Bottom of the lowest band, from local energies, in a face-centred orthorhombic lattice with space group Fddd

A particle in the infinite continuum has H = −∇² + V, where

V = −3 C₁
C₁ = sin(x + y) sin z + cos(x − y) cos z

The coordinates are the phases bᵢ·r of the conventional cell's reciprocal basis, so ∇² = ∂x² + 1.5∂y² + 2∂z², with energies in units of ħ²b₁²/2m. Reciprocal vectors G = (h, j, l) have integer entries that are all even or all odd, and |G|² = h² + 1.5j² + 2l². Bound the least energy E₀, which is measured from V's mean.

Bounds are rounded outwards (lower ones down, upper ones up). Percentages come from the printed numbers.

Term by term V ≥ −(3×2) = −6, and subdividing the cell proves V ≥ v = −4.25. To improve on E₀ ≥ −4.25, write H = (∇ + ∇S)†·(∇ + ∇S) + ε, with S real and periodic. Here ε = V + ∇²S − |∇S|² is the local energy of exp(−S). The first term is nonnegative and annihilates exp(−S), so min ε ≤ E₀ ≤ max ε (Barta).

Build S from C₁. Each symmetrized wave C below has −∇²C = tC, so its coefficient in ∇Cᵢ·∇Cⱼ is that in CᵢCⱼ times (tᵢ + tⱼ − t)/2.

wave | t | size at most
C₁ | 4.5 | 2
C₂ = sin 2x sin 2y | 10 | 1
C₃ = sin 2x sin 2z | 12 | 1
C₄ = sin 2y sin 2z | 14 | 1
C₅ = cos 2x cos 2y cos 2z | 18 | 1

C₁² = 1/2 + (1/2) C₂ + (1/2) C₃ + (1/2) C₄ + (1/2) C₅, so |∇C₁|² = 9/4 − (1/4) C₂ − (3/4) C₃ − (5/4) C₄ − (9/4) C₅

For S = s₁C₁, ε has mean −2.25 s₁², and its terms include C₁ times −3 − 4.5 s₁.

The coefficient −2/3 would make ∇²S cancel V. Tuned for a term-by-term estimate, S = −0.66 C₁ gives
ε = −0.9801 − 0.03 C₁ + 0.1089 C₂ + 0.3267 C₃ + 0.5445 C₄ + 0.9801 C₅.
The waves add up to at most 2.0202 in size, so E₀ ≥ −3.001.

Tuned for the true minimum, S = −0.49 C₁ gives
ε = −0.540225 − 0.795 C₁ + 0.060025 C₂ + 0.180075 C₃ + 0.300125 C₄ + 0.540225 C₅.
Subdivision proves −1.356 ≤ ε ≤ 1.13 everywhere.

Since min ε is concave in S, it can be maximized numerically, and then proved by subdivision. The listed waves join S in order of their terms' sizes in the last ε above. The shortfall is measured from the upper end of −0.88523 ≤ E₀ ≤ −0.88522, which Ritz's method and a Schur complement give in 681 fully symmetric functions (the ground state is positive, so it has that symmetry).

waves in S | rounded coefficient of C₁ | E₀ ≥ | relative shortfall | time
C₁ | −0.49 | −1.356 | 53% | 67 ms
+ C₄, C₅ | −0.56 | −1.072 | 21% | 0.8 s
+ C₂, C₃ | −0.58 | −0.985 | 11% | 2.5 s
+ 5 more from the previous row's ε | −0.61 | −0.909 | 2.7% | 0.6 s
+ 10 more from the previous row's ε | −0.62 | −0.8916 | 0.72% | 0.8 s
+ 20 more from the previous row's ε | −0.62 | −0.8865 | 0.14% | 1.6 s

The dual of the first row minimizes the energy over densities subject only to the uncertainty relation ⟨−∇²⟩ ≥ (81/16) ⟨C₁⟩²/⟨9/4 − (1/4) C₂ − (3/4) C₃ − (5/4) C₄ − (9/4) C₅⟩. These means are uncertified:

mean of | relaxed density | ground state
C₁ | 0.71 | 0.53
−∇² | 0.79 | 0.71

Second-order perturbation theory gives −3²×(1/2)/4.5 ≈ −1.000, which is provably too low, by about 13% of |E₀|.